Exactly solvable pieces for the mixed-spin (2, 1) Heisenberg model on a 1/4-depleted body-centred cubic lattice, J = (1, 1/2)

Spins 2 (A sites) and 1 (B and C sites) sit on an infinite body-centred cubic lattice with 1/4 of its sites removed. Its 3D cell has six sites (A1, A2, B1, B2, C1, C2), and B1(−1,0,0) is B1 shifted by (−1,0,0) cells. Each cell's 16 bonds form two symmetry classes:
class 1, J₁ = 1: A1–B1, A1–B1(−1,0,0), A1–B2, A1–B2(0,−1,0), A2–B1, A2–B1(−1,0,0), A2–B2, A2–B2(0,−1,0) (making sheets)
class 2, J₂ = 1/2: A1–C1(0,0,1), A1–C1(1,0,1), A1–C2, A1–C2(0,1,0), A2–C1, A2–C1(0,−1,0), A2–C2(0,0,−1), A2–C2(−1,0,−1) (making sheets)
H = Σ J Sᵢ·Sⱼ counts each bond once, with ħ = 1. Bound the ground-state energy per site, e.

Decimal bounds are rounded outwards (lower ones down, upper ones up). Gaps and percentages come from the printed numbers.

Let cₖ be the mean of ⟨S·S⟩ over class k. The classes have 4/3 and 4/3 bonds per site, so e = (4/3)c₁ + (2/3)c₂. An operator inequality on a small piece, averaged over its symmetry copies, constrains c₁ and c₂ in any state. Minimizing e under such constraints gives a lower bound. A piece's sites are numbered as listed, and a sum of spins shares its letter with its quantum number.

Single bonds allow −3 ≤ c₁, c₂ ≤ 2 for spins 1 and 2, so e ≥ −6, with the optimum c = (−3, −3).

Stars.
(a) On the four-arm star {B1, A1, A2, A1(1,0,0), A2(1,0,0)}, K = S₂+S₃+S₄+S₅ and T = S₁+K give S₁·K = (1/2)T(T+1) − (1/2)K(K+1) − 1, with minimum −9 at (K, T) = (8, 7) (next −8 at (7, 6), then −7 at (6, 5)). Its four bonds of class 1 give 4c₁ ≥ −9, which the last optimum's −12 violates.
(b) The four-arm star {C1, A2, A1(0,0,−1), A2(0,1,0), A1(−1,0,−1)} has the levels of (a). Its four bonds of class 2 give 4c₂ ≥ −9, which the last optimum's −12 violates.
By (a) and (b), e = (1/3)(4c₁) + (1/6)(4c₂) ≥ −3 − 3/2 = −9/2, now at c = (−9/4, −9/4).

Complete multipartite pieces.
(c) On the square {B1, B2, A1, A2} (opposite corners first), K = S₁+S₂, L = S₃+S₄ and T = K+L give K·L = (1/2)T(T+1) − (1/2)L(L+1) − (1/2)K(K+1), with minimum −10 at (K, L, T) = (2, 4, 2) (next −8 at (2, 3, 1)). Its four bonds of class 1 give 4c₁ ≥ −10, which the last optimum's −9 satisfies.
They gain nothing, as c = (−9/4, −9/4) still satisfies all 3 inequalities kept for these pieces. The others are 2c₁ + 2c₂ ≥ −10, from equal weights on the square {B1, C1(1,0,1), A1, A1(1,0,0)} (opposite corners first); and 4c₂ ≥ −10, from equal weights on the square {C2, C1(0,0,1), A1, A2(0,0,1)} (opposite corners first).

Trial states give upper bounds.
Put B1, B2, C1 and C2 down and A1 and A2 up in every cell. Then 8 of 8 and 8 of 8 bonds are antiparallel, so c = (−2, −2) and e ≤ −4.
On each antiparallel bond, with i up and j down, now apply exp(−2iθ SˣᵢSʸⱼ), and write s = sin θ, u = cos θ. These gates commute, and a partner of spin S shortens a site's mean spin by u^(2S). Summing 2S over a site's partners gives m = 16. With g = uᵐ⁻¹, a gated bond's ⟨S·S⟩ is multiplied by gᵢgⱼ + s(gᵢ + gⱼ):
  c₁ = −2u³⁰ − 4su¹⁵
  c₂ = −2u³⁰ − 4su¹⁵
At s = 0.06, c ≈ (−2.12827, −2.12827) and e ≤ −4.2565.

Each row keeps the pieces above it, except in the last column. Gaps run from the exact fractions above to the −4.2565 of the gated state, relative to its magnitude.
pieces added | inequalities kept for these pieces (the strongest for each left side) | e ≥ | gap | e ≥ from these and single bonds
single bonds | 4 | −6.0000 | 41% | −6.0000
stars | 7 | −4.5000 | 5.7% | −4.5000
complete multipartite pieces | 3 | −4.5000 | 5.7% | −5.0000
The last column also rests on:
  for complete multipartite pieces, e = (1/6)(4c₁) + (1/3)(2c₁ + 2c₂) ≥ −5/3 − 10/3 = −5
Of the inequalities kept in all rows together, five aren't printed above, as no bound in the table needs them.

So −4.5000 ≤ e ≤ −4.2565. The gated state leaves slack 0.4869 in (a) and 0.4869 in (b). Multiplied by 1/3 and 1/6, that is 67% and 33% of the gap of 0.2435. With e ≤ −4.2565, single bonds and the lettered inequalities force −2.250 ≤ c₁ ≤ −2.067; −2.250 ≤ c₂ ≤ −1.884. Separable pairs have c₁ ≥ −2, so there are entangled bonds in class 1.